Exactly solvable pieces for the SU(3) Heisenberg model on a planar tiling (3⁴; 3².5.3.5; 3.5.3.5), J = (1, 1, 1/4, 1)

SU(3) spins, each with three colours, sit on an infinite planar tiling with the polygons (3⁴; 3².5.3.5; 3.5.3.5) around its vertices. Its 2D cell has twelve sites (A1 to A8, B1, B2, C1, C2), and A7(−1,0) is A7 shifted by (−1,0) cells. Each cell's 28 bonds form four symmetry classes:
class 1, J₁ = 1: A1–A2, A1–A8, A2–A3, A3–A8, A4–A5, A4–A7, A5–A6, A6–A7 (making squares)
class 2, J₂ = 1: A1–A7(−1,0), A2–A4, A3–A5(0,−1), A6–A8(1,1) (making dimers)
class 3, J₃ = 1/4: A1–B1, A2–B2, A3–B1(0,−1), A4–B2, A5–B1, A6–B2(0,1), A7–B1(1,0), A8–B2(−1,0) (making four-arm stars)
class 4, J₄ = 1: A1–C1, A2–C1, A3–C1, A4–C2, A5–C2, A6–C2, A7–C2, A8–C1 (making four-arm stars)
H = Σ J Pᵢⱼ counts each bond once, and Pᵢⱼ swaps two sites' colours. Bound the ground-state energy per site, e.

Decimal bounds are rounded outwards (lower ones down, upper ones up). Gaps and percentages come from the printed numbers.

Let pₖ be the mean of ⟨P⟩ over class k. The classes have 2/3, 1/3, 2/3 and 2/3 bonds per site, so e = (2/3)p₁ + (1/3)p₂ + (1/6)p₃ + (2/3)p₄. An operator inequality on a small piece, averaged over its symmetry copies, constrains p₁, p₂, p₃ and p₄ in any state. Minimizing e under such constraints gives a lower bound. A piece's sites are numbered as listed. The sum C of all swaps within a set equals Σ (column − row) over the boxes of its Young diagram, which has at most three rows, and subsets' diagrams combine by the Littlewood–Richardson rule. Diagrams are given by row lengths, in the order of the C terms.

Single bonds allow −1 ≤ p₁, p₂, p₃, p₄ ≤ 1, so e ≥ −11/6, with the optimum p = (−1, −1, −1, −1).

Stars.
(a) On the four-arm star {C1, A1, A2, A3, A8}, P₁₂+P₁₃+P₁₄+P₁₅ = C(1…5) − C(2…5) has minimum −2, at [2,2,1] [2,2] (C = −2, 0) and [3,1,1] [3,1] (C = 0, 2), and next −1, at [4,1] [4] (C = 5, 6). Its four bonds of class 4 give 4p₄ ≥ −2, which the last optimum's −4 violates.
(b) The four-arm star {A1, A2, A8, C1, A7(−1,0)} has the levels of (a). Its bonds 1–2, 1–3 (class 1), 1–5 (class 2) and 1–4 (class 4) give 2p₁ + p₂ + p₄ ≥ −2, which the last optimum's −4 violates.
(c) On the five-arm star {A1, A2, A8, B1, C1, A7(−1,0)}, P₁₂+P₁₃+P₁₄+P₁₅+P₁₆ = C(1…6) − C(2…6) has minimum −2, at [3,2,1] [3,2] (C = 0, 2) and [4,1,1] [4,1] (C = 3, 5), and next −1, for example at [2³] [2,2,1] (C = −3, −2). Its bonds 1–2, 1–3 (class 1), 1–6 (class 2), 1–4 (class 3) and 1–5 (class 4) give 2p₁ + p₂ + p₃ + p₄ ≥ −2, which the last optimum's −5 violates.
By (a), (b) and (c), e = (1/12)(4p₄) + (1/6)(2p₁ + p₂ + p₄) + (1/6)(2p₁ + p₂ + p₃ + p₄) ≥ −1/6 − 1/3 − 1/3 = −5/6, now at p = (−1/4, −1, 0, −1/2).

Simplices gain nothing, as p = (−1/4, −1, 0, −1/2) still satisfies both inequalities kept for these pieces: p₂ + 2p₃ ≥ −3, from equal weights on the triangle {A1, B1, A7(−1,0)}; and p₁ + 2p₄ ≥ −3, from equal weights on the triangle {A1, A8, C1}.

Complete multipartite pieces.
(d) On the square {A1, A3, A2, C1} (opposite corners first), P₁₃+P₁₄+P₂₃+P₂₄ = C(1…4) − C(3,4) − C(1,2) has minimum −2, at [2,1,1] [2] [1,1] (C = −2, 1, −1) and [2,2] [2] [2] (C = 0, 1, 1), up to swapping like groups of sites, and next 0, for example at [2,1,1] [1,1] [1,1] (C = −2, −1, −1). Its bonds 1–3, 2–3 (class 1) and 1–4, 2–4 (class 4) give 2p₁ + 2p₄ ≥ −2, which the last optimum's −3/2 satisfies.
They gain nothing, as p = (−1/4, −1, 0, −1/2) still satisfies all 3 inequalities kept for these pieces. The others are 4p₁ ≥ −2, from equal weights on the square {A1, A3, A2, A8} (opposite corners first); and 4p₁ + 2p₄ ≥ −3, from equal weights on the complete bipartite graph of 2 + 3 sites {A1, A3, A2, A8, C1}.

Pieces with weighted inner bonds gain nothing, as p = (−1/4, −1, 0, −1/2) still satisfies all 47 inequalities kept for these pieces, which aren't listed here.

Trial states give upper bounds.
A group of n sites, antisymmetrized in n colours, has P = −1 inside. Between groups of n and m sites with s colours in common, ⟨P⟩ = s/(nm).
Colour {A1, B1, A7(−1,0)} with 1,2,3, {A2, A4, B2} with 1,2,3, {A3, A8, C1} with 1,2,3 and {A5, A6, C2} with 1,2,3, and repeat in every cell. Then p₁ = (2 × (−1) + 6 × 1/3)/8 = 0, p₂ = (2 × (−1) + 2 × 1/3)/4 = −1/3, p₃ = (4 × (−1) + 4 × 1/3)/8 = −1/3 and p₄ = (4 × (−1) + 4 × 1/3)/8 = −1/3, so e ≤ −7/18 < −0.3888.
Random colours have e = 11/18, and the trial state gains 1 on that.

Each row keeps the pieces above it, except in the last column. Gaps run from the exact fractions above to the −7/18 of the trial state, relative to that gain.
pieces added | inequalities kept for these pieces (the strongest for each left side) | e ≥ | gap | e ≥ from these and single bonds
single bonds | 8 | −1.8334 | 144% | −1.8334
stars | 21 | −0.8334 | 44% | −0.8334
simplices | 2 | −0.8334 | 44% | −1.8334
complete multipartite pieces | 3 | −0.8334 | 44% | −1.1667
pieces with weighted inner bonds | 47 | −0.8334 | 44% | −0.9445
The last column also rests on:
  6p₁ + 3p₄ ≥ −5, from weights 3 (2–3, 2–4) and 1 (1–2, 1–3, 1–4) on the braced square {C1, A2, A1, A3}
  2p₁ + p₂ + p₃ + 3p₄ ≥ −3, from weights 1 (1–2, 1–3, 1–4, 1–5, 1–6, 4–5, 4–6) on the 6-site piece {A1, B1, A7(−1,0), C1, A2, A8}
  for complete multipartite pieces, e = (1/3)p₂ + (1/6)p₃ + (1/3)(2p₁ + 2p₄) ≥ −1/3 − 1/6 − 2/3 = −7/6
  for pieces with weighted inner bonds, e = (1/6)p₂ + (1/18)(6p₁ + 3p₄) + (1/6)(2p₁ + p₂ + p₃ + 3p₄) ≥ −1/6 − 5/18 − 1/2 = −17/18
Of the inequalities kept in all rows together, 63 aren't printed above, as no bound in the table needs them.

So −0.8334 ≤ e ≤ −0.3888. The trial state leaves slack 2/3 in (a), 4/3 in (b) and 1 in (c). Multiplied by 1/12, 1/6 and 1/6, that is 12.5%, 50.0% and 37.5% of the gap of 4/9. With e ≤ −7/18, single bonds and the lettered inequalities force p₁ ≤ 0.667; −0.500 ≤ p₄ ≤ 0.834.

Varying J₂ alone also uses:
  2p₁ + p₃ + p₄ ≥ −2, from equal weights on the four-arm star {A1, A2, A8, B1, C1}
The bound is then a broken line:
J₂ | optimal p | e ≥
0 to 1/2 | (−1/2, 0, −1/2, −1/2) | −3/4
1/2 to 1 | (−1/2, −1/2, 0, −1/2) | −2/3 − (1/6)J₂
1 to 2 | (−1/4, −1, 0, −1/2) | −1/2 − (1/3)J₂